Temple and Schur bounds for Fe₃Mo as a sulfide-bridged chain

Site 1 is Mo³⁺ (s = 3/2); sites 2, 4 are Fe³⁺ (s = 5/2); site 3 is Fe²⁺ (s = 2). H = Σ J Sᵢ·Sⱼ over 3 bonds (model values, cm⁻¹):
J = 250 on 2–3, 3–4
J = 180 on 1–2
Bound E(S), the lowest energy of total spin S, and find the ground state's spin.

Bounds are rounded outwards (lower ones down, upper ones up), and the squared elements w and the terms of Schur's sum are rounded up. Errors and differences come from the printed numbers.

With S(…) summing spins, H is H₀ = 250 S(2,4)·S₃ plus V = 180 S₁·S₂. If S(2,4) and S(2,3,4) have spins a and b, H₀ has Kambe's levels ε = −125 a(a+1) + 125 b(b+1) − 750. Also 180 S₁·S₂ ≥ −180×(3/2)×(5/2 + 1) = −945.

By Weyl, a sector's nth level is at least its nth ε − 945; ρ is this bound for n = 2. Its first Kambe state has ⟨H⟩ = η ≥ E, where each bond of V adds J × projection factors × the dot product of the groups it joins. V's squared elements w to other states follow from 6j symbols, and only nonzero ones are listed. Temple gives E ≥ η − Σw/(ρ − η) if η < ρ. The Schur complement gives E ≥ L if L < ρ and Σ w/(ε − 945 − L) ≤ η − L.

S = 3/2, 14 multiplets: (a, b) = (5, 3) at ε = −3000, (4, 2) at −2500, (3, 1) at −2000, (4, 3) at −1750, …
  η = −3000 + 180×(3/4)×(−6) = −3810, and ρ = −3445.
  To (4, 2) at −2500: w = 180²×55/48 = 37125
  To (4, 3) at −1750: w = 180²×11/24 = 14850
  Temple: E ≥ −3810 − 51975/365 ≥ −3952.4, worse than Weyl's −3945.
  Schur: L = −3903.3 works, as 37125/458.3 + 14850/1208.3 ≤ 81.01 + 12.29 = 93.3 ≤ 93.3.

S = 5/2, 17 multiplets: (a, b) = (5, 3) at ε = −3000, (4, 2) at −2500, (3, 1) at −2000, (5, 4) at −2000, …
  η = −3000 + 180×(3/4)×(−7/2) = −3472.5, and ρ = −3445.
  To (4, 2) at −2500: w = 180²×440/189 < 75429
  To (5, 4) at −2000: w = 180²×45/64 < 22782
  To (4, 3) at −1750: w = 180²×539/3456 < 5054
  To (4, 4) at −750: w = 180²×5/896 < 180.9
  Temple: E ≥ −3472.5 − 103445.9/27.5 ≥ −7234.2, worse than Weyl's −3945.
  Schur: L = −3751.7 works, as 75429/306.7 + 22782/806.7 + 5054/1056.7 + 180.9/2056.7 ≤ 245.94 + 28.25 + 4.79 + 0.09 = 279.07 ≤ 279.2.

S = 7/2, 17 multiplets: (a, b) = (5, 3) at ε = −3000, (4, 2) at −2500, (5, 4) at −2000, (4, 3) at −1750, …
  η = −3000 + 0 = −3000, and ρ = −3445.
  To (4, 2) at −2500: w = 180²×275/112 < 79554
  To (5, 4) at −2000: w = 180²×5/4 = 40500
  To (4, 4) at −750: w = 180²×5/504 < 321.5
  Temple fails, as η ≥ ρ.
  Schur: L = −3594.6 works, as 79554/149.6 + 40500/649.6 + 321.5/1899.6 ≤ 531.78 + 62.35 + 0.17 = 594.3 ≤ 594.6.

S = 9/2, 14 multiplets: (a, b) = (5, 3) at ε = −3000, (5, 4) at −2000, (4, 3) at −1750, (3, 3) at −750, …
  η = −3000 + 180×(3/4)×(9/2) = −2392.5, and ρ = −2945.
  To (5, 4) at −2000: w = 180²×77/64 < 38982
  To (4, 3) at −1750: w = 180²×33/128 < 8354
  To (4, 4) at −750: w = 180²×11/1152 < 309.4
  Temple fails, as η ≥ ρ.
  Schur: L = −3010.9 works, as 38982/65.9 + 8354/315.9 + 309.4/1315.9 ≤ 591.54 + 26.45 + 0.24 = 618.23 ≤ 618.4.

Diagonalization certifies −3860.236 ≤ E(3/2) ≤ −3860.235. Errors from that upper end, relative to η − E ≈ −3810 + 3860.235 = 50.235, with Schur and Ritz keeping the lowest Kambe states exactly:
  Weyl: ≥ −3945 (169%)
  Temple: ≥ −3952.4 (183%)
  1 state: ≥ −3903.3 (86%), ≤ −3810 (100%)
  2 states: ≥ −3864.4 (8.3%), ≤ −3851.1 (18%)
  3 states: ≥ −3861.6 (2.7%), ≤ −3854.3 (12%)
  6 states: ≥ −3860.265 (0.060%), ≤ −3860.182 (0.11%)
Second-order perturbation theory, −3810 − 37125/500 − 14850/1250 ≈ −3896.1, is too low by 71% of η − E.

For other spins Weyl gives E(1/2) ≥ −3445 from (4, 2), E(11/2) ≥ −2945 from (5, 4), E(13/2) ≥ −1695 from (5, 5), and no less for the rest. So S = 3/2 is lowest, by between −3751.7 + 3860.235 = 108.535 and −3472.5 + 3860.236 = 387.736 cm⁻¹.